Testing a 2-RDM bound against second-order perturbation theory: 8 electrons in 7 orbitals of aminocarbene with the three bonds at N each 40° out of plane

Aminocarbene (CH₃N, SMILES [CH]N), with the three bonds at N each 40° out of plane. Bond lengths in Å: C–N 1.29; C–H3 1.11; N–H5 1.01. We keep 8 electrons in 7 localized RHF/def2-SVP orbitals, and freeze the other 8. Filled in the mean field: 1 = σ(N–H5), 2 = σ(C–H3), 3 = sp(N), 4 = sp(C). Empty: 5 = π*(C–N), 6 = σ*(N–H5), 7 = σ*(C–H3).

H = Σ h_pq E_pq + ½ Σ (pq|rs)(E_pq E_rs − δ_qr E_ps), where E_pq = a_p†a_q + b_p†b_q, and a and b annihilate up and down electrons. Our bounds are for this finite model, defined by these rounded integrals, with h_pq = h_qp, (pq|rs) = (qp|rs) = (rs|pq) and all others zero. Repulsion integrals under 12 were replaced by their mean field. All energies are in millihartree.
h11 = −3660, h22 = −3328, h33 = −3444, h44 = −3084, h55 = −3120, h66 = −2665, h77 = −2520, h12 = 67, h13 = −73, h14 = −75, h15 = 12, h16 = −319, h17 = −40, h23 = 31, h24 = −124, h27 = −374, h34 = 32, h35 = −9, h36 = −46, h37 = −25, h45 = 39, h46 = −49, h47 = 36, h56 = −44, h57 = 7, h67 = −49
(11|11) = 718, (11|22) = 275, (11|33) = 521, (11|44) = 316, (11|55) = 371, (11|66) = 649, (11|77) = 290, (22|22) = 709, (22|33) = 276, (22|44) = 422, (22|55) = 472, (22|66) = 258, (22|77) = 635, (33|33) = 695, (33|44) = 284, (33|55) = 376, (33|66) = 485, (33|77) = 285, (44|44) = 635, (44|55) = 518, (44|66) = 302, (44|77) = 449, (55|55) = 575, (55|66) = 348, (55|77) = 479, (66|66) = 650, (66|77) = 272, (77|77) = 624
(13|13) = 43, (15|15) = 17, (16|16) = 162, (24|24) = 19, (25|25) = 35, (27|27) = 153, (35|35) = 55, (36|36) = 35, (45|45) = 66, (47|47) = 34, (57|57) = 28
(11|12) = −12, (11|13) = 43, (11|15) = 51, (11|16) = 28, (11|17) = 32, (11|27) = 47, (11|35) = −38, (11|36) = 42, (11|37) = 13, (11|45) = −19, (11|47) = −27, (11|67) = 12, (22|13) = −21, (22|15) = −26, (22|16) = 28, (22|17) = −24, (22|23) = −12, (22|35) = 48, (22|36) = −13, (22|46) = 13, (22|47) = 44, (22|67) = −16, (33|13) = 22, (33|15) = 27, (33|16) = 134, (33|17) = 28, (33|27) = 41, (33|35) = −109, (33|47) = −16, (33|56) = 26, (33|67) = 20, (44|13) = −16, (44|15) = −32, (44|24) = 22, (44|27) = 107, (44|35) = 56, (44|46) = 23, (44|47) = −19, (55|13) = −19, (55|15) = −29, (55|16) = 37, (55|24) = 17, (55|27) = 115, (55|35) = 43, (55|46) = 15, (66|13) = 28, (66|15) = 46, (66|16) = −17, (66|17) = 28, (66|27) = 42, (66|35) = −37, (66|36) = 35, (66|45) = −21, (66|47) = −25, (77|13) = −19, (77|15) = −27, (77|16) = 27, (77|17) = −23, (77|35) = 47, (77|46) = 14, (77|47) = 30, (77|67) = −16
(13|16) = 12, (13|36) = 34, (15|35) = −15, (16|35) = −35, (16|56) = 26, (16|67) = 12, (24|27) = 18, (24|47) = 16, (25|45) = 26, (25|57) = 27, (27|35) = 18, (27|47) = −15, (34|45) = 14, (45|57) = 20

To see why a bound on the energy E of the lowest singlet is loose, we weaken the correlation. Let F = Σ ε_p n_p, where ε is the diagonal of the Fock matrix, and replace H by F + λ(H − F). Does the bound get the energy right to second order in λ, and which conditions make it do so? The variational 2-RDM (two-electron reduced density matrix) lower bound, or bootstrap, is a semidefinite program. Its unknowns are the one- and two-body moments (expectation values), and it minimizes ⟨H⟩ under conditions that the true state meets. The moments that it finds, the minimizer, need not be those of any state. They can be taken real, and averaged over spin rotations. We start with the sum rules ⟨N⟩ = 8, ⟨E_pq N⟩ = 8⟨E_pq⟩ and ⟨S²⟩ = 0, and with ⟨O†O⟩ ≥ 0 for every O that removes two electrons (the P condition), adds two (Q) or moves one (G). At each step we try further conditions, shortlist them by their results, and from that list keep the cheapest that gains at least two thirds as much as the best, as λ → 0 when we aim at weak coupling and otherwise at λ = 1.

For orbital 1, say, α1 = a1†a1, β1 = b1†b1, α1′ = 1 − α1, n1 = E11, m1 = 2 − n1, S1 is its spin, and z1, s1 and d1 project on zero, single and double occupation. A configuration lists the number of electrons in each orbital. The upper bound comes from a trial state, here the lowest singlet eigenvector, at −16071.167. Its main configurations, with their weights rounded down, are 2222000 95.7%, 2220200 1.6%, 0222020 0.86%, 2022002 0.77%, 1212110 0.17%, 2202200 0.16%. Numbers are computed in floating point unless they are called proved. Proved bounds are rounded outwards. Unproved energies and gains can be off by 1 in their last digit, as we round them so that they add up. Working uses the printed numbers, an expectation value given without working uses the unrounded moments, and a 0 may be a small number rounded.

The ε_p = h_pp + Σ_i [2(pp|ii) − (pi|pi)], summed over filled i, are −761, −692, −630, −424, 181, 526 and 611. The mean-field determinant has ⟨H⟩ = −16023.
Second-order perturbation theory lowers the energy by λ² times the sum over excitations of a squared matrix element divided by the rise in F. That is 162²/2574 ≈ 10.20 for 11→66, 153²/2606 ≈ 8.98 for 22→77, 66²/1210 ≈ 3.60 for 44→55, 4·35²/2098 ≈ 2.34 for 13→56, 55²/1622 ≈ 1.86 for 33→55, 2·26²/1478 ≈ 0.91 for 24→55, 35²/1746 ≈ 0.70 for 22→55, 4·18²/2114 ≈ 0.61 for 23→57 and 1.70 for the rest, which add up to 30.90.

At λ = 1, ½ and ¼, the lowest singlet's energy less the determinant's, divided by λ², is −48.167, −37.110 and −33.656. The gaps that P, Q and G leave, divided by λ², are 5.060, 2.159 and 1.562. Their limit as λ → 0 comes from another semidefinite program, for the first- and second-order changes in the moments, and is 1.218. It isn't zero, so P, Q and G get even the second-order energy wrong.

Step 1. We aim at weak coupling, and look at λ = ¼, with the lowest eigenvector there as the trial state. We show a few of the moments, rounded, in units of 10⁻⁶. We mostly pick ones that differ a lot from the trial state's, or that a test below depends on.
moment | meaning | trial state | minimizer
d6 | σ*(N–H5) doubly occupied | 310 | 335
m2n6 | holes in σ(C–H3) times electrons in σ*(N–H5) | 1 | 561
m2n7 | holes in σ(C–H3) times electrons in σ*(C–H3) | 1068 | 1224
n6n7 | electrons in σ*(N–H5) times electrons in σ*(C–H3) | 0 | 574
S1·S6 | spin correlation of σ(N–H5) and σ*(N–H5) | −58 | −47
E42² | a pair from σ(C–H3) to sp(C) | 301 | 389
E63² | a pair from sp(N) to σ*(N–H5) | −7856 | −11922
Against the trial state, the minimizer changes the terms of H that move no electrons by +0.104. Among the others, it saves most on moving a pair from sp(N) to σ*(N–H5) (−0.036), then a pair from sp(C) to σ*(C–H3) (−0.030), then a pair from σ(C–H3) to π*(C–N) (−0.026).
With K = n5 + n6 + n7 electrons excited, ⟨K(K − 1)⟩/⟨K⟩ would be 1 for double excitations alone. It is 1.00 in the trial state and 2.26 in the minimizer, whose excitations come in larger bunches.

To leading order, a double excitation's probability is the square of its amplitude, the moment that moves two electrons from given filled to given empty spin orbitals. So the sum of those squares, divided by half the number of excited electrons, should be at most 1 to that order. It is 0.998 in the trial state and 1.069 in the minimizer, which gets more amplitude than it pays for in excited electrons.

To find the numbered tests, we scan thousands of simple inequalities at the minimizer, and pick a few that it breaks, favouring short ones with a large estimated gain.

Erdahl's T1 condition is ⟨O†O + OO†⟩ ≥ 0 for any sum O of products of three annihilators. The three-body terms cancel.
(1) This tests the amplitude for moving a pair from σ(C–H3) to sp(C) with the T1 operators u = a2b2a7 and v = a4b4a7, writing (u,v) for ⟨u†v + vu†⟩.
(u,u) = ⟨α2β2α7 + α2′β2′α7′⟩ = ⟨½ n7 + z2 − ½ m2n7⟩ = ½(625) + 315 − ½(1224) = 15.5
(v,v) = ⟨α4β4α7 + α4′β4′α7′⟩ = ⟨½ n7 + z4 − ½ m4n7⟩ = ½(625) + 316 − ½(416) = 420.5
(u,v) = ⟨a4†b4†b2a2⟩ = ⟨½ E42²⟩ = ½(389) = 194.5
For O = 3u − v, (O,O) = 9(15.5) + 420.5 − 6(194.5) = −607, which is impossible. The trial state gives 20.8.

(2) The spin of σ(N–H5) can couple to σ*(N–H5) only while that holds one electron, and S1·S6 is −¾ in a singlet and ¼ in a triplet. So S1·S6 ≥ −¾ s6.
⟨¾ s6 + S1·S6⟩ = ¾(53) + (−47) = −7.25, which is impossible. The trial state gives 0.1.

T2 is like T1, but for products of a creator followed by two annihilators. T2′ extends T2 by letting each of its two squares add its own single annihilators, on any of the same orbitals, to O. Braces limit O to some orbitals. Three sets in braces give the orbitals for each of O's three factors. Doublet or quartet limits O to that spin. We can ask that a few orbitals have a positive reduced density matrix, with only the electron numbers and spins that the other orbitals can complete. Its higher moments are new unknowns, shared with any other condition on those orbitals.
A condition's cost is its number of Lagrange multipliers: one for an equation or inequality, and r(r + 1)/2 for each spin block with r rows, which makes 3724 for P, Q and G.
Several candidates are chosen in advance, with each factor on all the filled or all the empty orbitals. They include two blocks of T2′ that we already expect, together, to get the second order right. To search for good orbitals for another condition, we estimate the gains of many choices at the λ that we look at, solve with up to three of the most promising, and list the best at that λ. Other candidates may just take the orbitals of a numbered test. In all we solve with 19 conditions, and list 13.
condition | cost | gap/λ² at 1 | at ½ | at ¼ | as λ → 0
density matrix of {1,6} | 15 | 5.060 | 2.152 | 1.536 | 1.171
density matrix of {2,4,7} | 105 | 3.149 | 1.271 | 0.890 | 0.671
density matrices of {1,3,6}, {1,5,6}, {2,4,7} and {2,5,7} | 420 | 2.329 | 0.615 | 0.347 | 0.229
T2′ on {2,4,7}†{2,4}{4,7} | 423 | 3.968 | 1.473 | 1.019 | 0.776
quartet T2 on {1,2,4,5,6,7}†{2,5,7}{4,5,7} | 666 | 3.445 | 1.458 | 1.069 | 0.838
T2 on {1,2,3,4}†{5,6,7}{5,6,7} | 744 | 5.060 | 2.159 | 1.562 | 1.218
T1 on {2,3,4,5,7} | 875 | 3.348 | 1.328 | 0.976 | 0.812
T1 on {1,2,3,4}{1,2,3,4}{5,6,7} | 1347 | 3.729 | 1.199 | 0.773 | 0.588
T2′ on {1,2,3,4}†{5,6,7}{5,6,7} | 1353 | 4.093 | 1.189 | 0.582 | 0.237
T2′ on {5,6,7}†{1,2,3,4}{1,2,3,4} | 2124 | 4.928 | 1.821 | 1.016 | 0.476
T2′ on {1,2,3,4}†{5,6,7}{5,6,7} plus T2′ on {5,6,7}†{1,2,3,4}{1,2,3,4} | 3477 | 3.999 | 1.089 | 0.447 | 0.000
T2 on {1,2,3,4}†{1,2,3,4}{5,6,7} | 5832 | 3.927 | 1.240 | 0.765 | 0.508
doublet T1 | 6328 | 1.760 | 0.347 | 0.151 | 0.082
The cheapest that gets the second order right, to these digits, is T2′ on {1,2,3,4}†{5,6,7}{5,6,7} plus T2′ on {5,6,7}†{1,2,3,4}{1,2,3,4}. We keep the density matrices of {1,3,6}, {1,5,6}, {2,4,7} and {2,5,7}.

Step 2. We aim at weak coupling, and look at λ = ¼, with the lowest eigenvector there as the trial state.
moment | meaning | trial state | minimizer
m3n5 | holes in sp(N) times electrons in π*(C–N) | 423 | 508
m3n6 | holes in sp(N) times electrons in σ*(N–H5) | 139 | 222
m4n6 | holes in sp(C) times electrons in σ*(N–H5) | 1 | 369
n6n7 | electrons in σ*(N–H5) times electrons in σ*(C–H3) | 0 | 433
E63² | a pair from sp(N) to σ*(N–H5) | −7856 | −11087
⟨K(K − 1)⟩/⟨K⟩ is 1.58, against 1.00 in the trial state.

The ratio of squared amplitudes to excited pairs is now 1.010.

(3) An odd number of electrons in sp(N), π*(C–N) and σ*(N–H5) leaves a net spin. With Y = m3 − n5 − n6 + 1 and T = S3 + S5 − S6, Y + 2Tz is odd, so its square is at least 1, and averaging over rotations gives 3Y² + 4T² ≥ 3.
⟨Y²⟩ = ⟨1 + 3 m3 − n5 − n6 + 2 z3 + 2 d5 + 2 d6 − 2 m3n5 − 2 m3n6 + 2 n5n6⟩ = 999877
⟨T²⟩ = ⟨¾ s3 + ¾ s5 + ¾ s6 + 2 S3·S5 − 2 S3·S6 − 2 S5·S6⟩ = 65
⟨3Y² + 4T² − 3⟩ = 3(999877) + 4(65) − 3000000 = −109, which is impossible. The trial state gives 4.6.

(4) This tests a diagonal element of T2 on σ(C–H3), σ*(N–H5) and σ*(C–H3), with u = b6†a2a7.
(u,u) = ⟨α2β6′α7 + α2′β6α7′⟩ = ⟨½ n7 + ¼ m2n6 − ¼ m2n7 − ¼ n6n7 + ⅓ S2·S6 + ⅓ S2·S7 + ⅓ S6·S7⟩ = ½(595) + ¼(166) − ¼(1074) − ¼(433) + ⅓(20) + ⅓(−16) + ⅓(−21) ≈ −43, which is impossible. The trial state gives 22.8.

We solve with 17 conditions, and list 10.
condition | cost | gap/λ² at 1 | at ½ | at ¼ | as λ → 0
(3) alone | 1 | 2.329 | 0.611 | 0.342 | 0.227
(4) for every choice of orbitals | 105 | 2.323 | 0.608 | 0.344 | 0.229
quartet T2 on {1,3,5,6}†{1,4,5,6}{3,4,5,6} | 820 | 1.971 | 0.367 | 0.126 | 0.032
density matrix of {1,3,5,6} | 902 | 1.643 | 0.299 | 0.083 | 0.004
T1 on {3}{1,2,3,4,5,6}{1,2,4,5,6,7} | 981 | 2.130 | 0.343 | 0.104 | 0.015
T2′ on {1,2,3,4}†{5,6,7}{5,6,7} | 1353 | 2.103 | 0.447 | 0.159 | 0.001
T2′ on {1,3,5,6}†{5,6}{1,3,5} | 1588 | 2.264 | 0.436 | 0.156 | 0.034
T2 on {5,6,7}†{1,2,3,4}{5,6,7} | 3294 | 2.242 | 0.525 | 0.273 | 0.161
T2′ on {1,2,3,4}†{5,6,7}{5,6,7} plus T2′ on {5,6,7}†{1,2,3,4}{1,2,3,4} | 3477 | 2.093 | 0.433 | 0.152 | 0.000
T2 on {1,2,3,4}†{1,2,3,4}{5,6,7} | 5832 | 2.115 | 0.445 | 0.209 | 0.130
The cheapest that gets the second order right, to these digits, is T2′ on {1,2,3,4}†{5,6,7}{5,6,7} plus T2′ on {5,6,7}†{1,2,3,4}{1,2,3,4}. We keep quartet T2 on {1,3,5,6}†{1,4,5,6}{3,4,5,6}.

Step 3. We aim at full strength, and look at λ = 1. The unit is now 10⁻⁴.
moment | meaning | trial state | minimizer
m1n7 | holes in σ(N–H5) times electrons in σ*(C–H3) | 5 | 145
m2n6 | holes in σ(C–H3) times electrons in σ*(N–H5) | 5 | 142
n6n7 | electrons in σ*(N–H5) times electrons in σ*(C–H3) | 4 | 174
E61² | a pair from σ(N–H5) to σ*(N–H5) | −1873 | −1910
E72² | a pair from σ(C–H3) to σ*(C–H3) | −1782 | −1826
Against the trial state, the minimizer changes the terms of H that move no electrons by +5.10. Among the others, it saves most on moving a pair from σ(C–H3) to σ*(C–H3) (−0.66), then a pair from σ(N–H5) to σ*(N–H5) (−0.61), then two electrons from σ(C–H3) and sp(N) to π*(C–N) and σ*(C–H3) (−0.54).
⟨K(K − 1)⟩/⟨K⟩ is 1.61, against 1.05 in the trial state.

We solve with 9 conditions, and list 6.
condition | cost | gap/λ² at 1 | at ½ | at ¼ | as λ → 0
T2′ on {2,6,7} | 606 | 1.938 | 0.363 | 0.125 | 0.032
T1 on {1,2,3,4}{1,2,3,4}{5,6,7} | 1347 | 1.827 | 0.351 | 0.119 | 0.032
T2′ on {1,2,3,4}†{5,6,7}{5,6,7} | 1353 | 1.839 | 0.309 | 0.085 | 0.001
density matrices of {1,2,6,7} and {2,4,5,7} | 1804 | 1.332 | 0.215 | 0.075 | 0.025
T1 on {5,6,7}{1,2,3,4}{1,2,3,4,7} | 2697 | 1.554 | 0.288 | 0.104 | 0.032
T2 on {5,6,7}†{1,2,3,4}{5,6,7} | 3294 | 1.899 | 0.350 | 0.123 | 0.032
The tightest as λ → 0 is T2′ on {1,2,3,4}†{5,6,7}{5,6,7}, but at λ = 1 it is the density matrices of {1,2,6,7} and {2,4,5,7}. We keep the density matrices of {1,2,6,7} and {2,4,5,7}.

Step 4. We aim at full strength, and look at λ = 1.
moment | meaning | trial state | minimizer
m4n6 | holes in sp(C) times electrons in σ*(N–H5) | 11 | 72
n5n6 | electrons in π*(C–N) times electrons in σ*(N–H5) | 29 | 89
n6n7 | electrons in σ*(N–H5) times electrons in σ*(C–H3) | 4 | 45
E41 | an electron from σ(N–H5) to sp(C) | 63 | 88
E61² | a pair from σ(N–H5) to σ*(N–H5) | −1873 | −1904
Against the trial state, the minimizer changes the terms of H that move no electrons by +3.48. Among the others, it saves most on moving a pair from σ(N–H5) to σ*(N–H5) (−0.50), then an electron from σ(N–H5) to sp(C) (−0.37), then two electrons from σ(C–H3) and sp(N) to π*(C–N) and σ*(C–H3) (−0.35).
⟨K(K − 1)⟩/⟨K⟩ is 1.28, against 1.05 in the trial state.

We solve with 10 conditions, and list 6.
condition | cost | gap/λ² at 1 | at ½ | at ¼ | as λ → 0
T1 on {1,2,3,4}{5,6,7}{5,6,7} | 744 | 1.277 | 0.210 | 0.074 | 0.025
density matrix of {1,3,5,6} | 902 | 0.911 | 0.133 | 0.032 | 0.001
T2′ on {1,2,3,4}†{5,6,7}{5,6,7} | 1353 | 1.250 | 0.189 | 0.049 | 0.000
T2′ on {5,6,7}†{1,2,3,4}{1,2,3,4} | 2124 | 1.331 | 0.199 | 0.061 | 0.001
T2′ on {1,3,5,6} | 2928 | 1.257 | 0.202 | 0.064 | 0.013
T2 on {1,2,3,4,5}†{1,3,4}{4,5,6} | 4475 | 1.275 | 0.210 | 0.074 | 0.025
The cheapest that gets the second order right, to these digits, is T2′ on {1,2,3,4}†{5,6,7}{5,6,7}. We keep the density matrix of {1,3,5,6}.

At λ = 1 the gap is now 0.911, and the error in the second-order energy has gone from 1.218 to 0.001. Leaving out each addition in turn would lose 0.000, 0.099, 0.606 and 0.421 at λ = 1. For comparison, P, Q and G would leave 1.536 with all of T1 at a cost of 6958, or 0.053 with all of T2′ at a cost of 74781.

For the conditions that we kept, the Lagrange multipliers write H as a constant plus terms with nonnegative expectation values (a sum-of-squares certificate, too long to print). Rounding them and the trial state, checking in exact arithmetic and rounding the result outwards proves −16072.080 ≤ E ≤ −16071.167.
Evaluating the certificate in the trial state shows where the remaining gap is, rounded so as to add up: 0.032 in P, 0.197 in Q, 0.379 in G, 0.014 in the density matrices of {1,3,6}, {1,5,6}, {2,4,7} and {2,5,7}, 0.063 in quartet T2 on {1,3,5,6}†{1,4,5,6}{3,4,5,6}, 0.133 in the density matrices of {1,2,6,7} and {2,4,5,7} and 0.093 in the density matrix of {1,3,5,6}.